Exactly solvable pieces for the SU(5) Heisenberg model on a bond-depleted body-centred cubic lattice, J = (1, 1, 1)

SU(5) spins, each with five colours, sit on an infinite body-centred cubic lattice with 1/6 of its bonds removed. Its 3D cell has three sites (A, B1, B2), and B1(1,1,0) is B1 shifted by (1,1,0) cells. Each cell's ten bonds form three symmetry classes:
class 1, J₁ = 1: A–B1, A–B1(1,1,0), A–B2, A–B2(1,1,0) (making one-dimensional strands)
class 2, J₂ = 1: B1–B2(0,0,1), B1–B2(−1,−1,1) (making chains)
class 3, J₃ = 1: A–B1(1,0,0), A–B1(0,1,0), A–B2(1,0,0), A–B2(0,1,0) (making one-dimensional strands)
H = Σ J Pᵢⱼ counts each bond once, and Pᵢⱼ swaps two sites' colours. Bound the ground-state energy per site, e.

Decimal bounds are rounded outwards (lower ones down, upper ones up). Gaps and percentages come from the printed numbers.

Let pₖ be the mean of ⟨P⟩ over class k. The classes have 4/3, 2/3 and 4/3 bonds per site, so e = (4/3)p₁ + (2/3)p₂ + (4/3)p₃. An operator inequality on a small piece, averaged over its symmetry copies, constrains p₁, p₂ and p₃ in any state. Minimizing e under such constraints gives a lower bound. A piece's sites are numbered as listed. The sum C of all swaps within a set equals Σ (column − row) over the boxes of its Young diagram, which has at most five rows, and subsets' diagrams combine by the Littlewood–Richardson rule. Diagrams are given by row lengths, in the order of the C terms.

Single bonds allow −1 ≤ p₁, p₂, p₃ ≤ 1, so e ≥ −10/3, with the optimum p = (−1, −1, −1).

Stars.
(a) On the six-arm star {B1, A, A(−1,0,0), A(0,−1,0), B2(0,0,1), A(−1,−1,0), B2(−1,−1,1)}, P₁₂+P₁₃+P₁₄+P₁₅+P₁₆+P₁₇ = C(1…7) − C(2…7) has minimum −4, at [2,2,1³] [2,2,1,1] (C = −9, −5) and [3,1⁴] [3,1³] (C = −7, −3), and next −3, for example at [2³,1] [2³] (C = −6, −3). Its bonds 1–2, 1–6 (class 1), 1–5, 1–7 (class 2) and 1–3, 1–4 (class 3) give 2p₁ + 2p₂ + 2p₃ ≥ −4, which the last optimum's −6 violates.
(b) On the eight-arm star {A, B1, B2, B1(1,0,0), B1(0,1,0), B2(1,0,0), B2(0,1,0), B1(1,1,0), B2(1,1,0)}, P₁₂+P₁₃+P₁₄+P₁₅+P₁₆+P₁₇+P₁₈+P₁₉ = C(1…9) − C(2…9) has minimum −4, at [2⁴,1] [2⁴] (C = −12, −8), [3,2,2,1,1] [3,2,2,1] (C = −8, −4), [3,3,1³] [3,3,1,1] (C = −6, −2) and others, and next −3. Its bonds 1–2, 1–3, 1–8, 1–9 (class 1) and 1–4, 1–5, 1–6, 1–7 (class 3) give 4p₁ + 4p₃ ≥ −4, which the last optimum's −8 violates.
By (a) and (b), e = (1/3)(2p₁ + 2p₂ + 2p₃) + (1/6)(4p₁ + 4p₃) ≥ −4/3 − 2/3 = −2, now at p = (0, −1, −1).

Complete multipartite pieces.
(c) On the complete bipartite graph of 2 + 4 sites {A, A(1,0,0), B1(1,0,0), B2(1,0,0), B1(1,1,0), B2(1,1,0)}, P₁₃+P₁₄+P₁₅+P₁₆+P₂₃+P₂₄+P₂₅+P₂₆ = C(1…6) − C(3…6) − C(1,2) has minimum −6, at [2,1⁴] [2,1,1] [1,1] (C = −9, −2, −1), and next −4, for example at [2,2,1,1] [2,2] [1,1] (C = −5, 0, −1). Its bonds 1–5, 1–6, 2–3, 2–4 (class 1) and 1–3, 1–4, 2–5, 2–6 (class 3) give 4p₁ + 4p₃ ≥ −6, which the last optimum's −4 satisfies.
They gain nothing, as p = (0, −1, −1) still satisfies all 6 inequalities kept for these pieces. The others aren't listed here.

Trial states give upper bounds.
A group of n sites, antisymmetrized in n colours, has P = −1 inside. Between groups of n and m sites with s colours in common, ⟨P⟩ = s/(nm).
Colour {A, B1, A(0,−1,0), B1(1,0,0)} with 1,2,3,4, {B2} with 5 and {B2(0,0,1)} with 5, and repeat by (1,1,0), (1,0,−1) and (1,−1,0). Then p₁ = (2 × (−1) + 4 × 0 + 2 × 1/4)/8 = −3/16, p₂ = 0 and p₃ = (2 × (−1) + 4 × 0 + 2 × 1/4)/8 = −3/16, so e ≤ −1/2 = −0.5.
Colour {A, A(1,0,0), B1(1,0,0), B2(1,0,0), B2(1,1,0)} with 1,2,3,4,5, {B1, B2, A(0,−1,0), B1(0,−1,0), A(−1,−1,0)} with 1,2,3,4,5 and {B2(0,1,0), B1(0,1,−1)} with 1,2, and repeat by (2,0,0), (1,0,−1) and (0,2,0). Then p₁ = (6 × (−1) + 10 × 1/5)/16 = −1/4, p₂ = (−1 + 7 × 1/5)/8 = 1/20 and p₃ = (6 × (−1) + 10 × 1/5)/16 = −1/4, so e ≤ −19/30 < −0.6333.
Random colours have e = 2/3, and the second state gains 13/10 on that.

Each row keeps the pieces above it, except in the last column. Gaps run from the exact fractions above to the −19/30 of the second state, relative to that gain.
pieces added | inequalities kept for these pieces (the strongest for each left side) | e ≥ | gap | e ≥ from these and single bonds
single bonds | 6 | −3.3334 | 208% | −3.3334
stars | 18 | −2.0000 | 105% | −2.0000
complete multipartite pieces | 6 | −2.0000 | 105% | −2.6667
The last column also rests on:
  for complete multipartite pieces, e = (2/3)p₂ + (1/3)(4p₁ + 4p₃) ≥ −2/3 − 2 = −8/3
Of the inequalities kept in all rows together, 21 aren't printed above, as no bound in the table needs them.

So −2.0000 ≤ e ≤ −0.6333. The second state leaves slack 31/10 in (a) and 2 in (b). Multiplied by 1/3 and 1/6, that is 76% and 24% of the gap of 41/30.

With unweighted pieces alone, the bound depends on the number of colours as follows:
colours | inequalities that decide | e ≥
2 | 2p₁ + 2p₂ + 2p₃ ≥ −1 (six-arm star); 4p₁ + 4p₃ ≥ −1 (eight-arm star) | −1/2
3 | 2p₁ + 2p₂ + 2p₃ ≥ −2 (six-arm star); 4p₁ + 4p₃ ≥ −2 (eight-arm star) | −1
4 | 2p₁ + 2p₂ + 2p₃ ≥ −3 (six-arm star); 4p₁ + 4p₃ ≥ −3 (eight-arm star) | −3/2
5 | 2p₁ + 2p₂ + 2p₃ ≥ −4 (six-arm star); 4p₁ + 4p₃ ≥ −4 (eight-arm star) | −2
6 | p₂ ≥ −1 (bond); 4p₁ + 4p₃ ≥ −5 (eight-arm star) | −7/3
8 | p₂ ≥ −1 (bond); 4p₁ + 4p₃ ≥ −7 (eight-arm star) | −3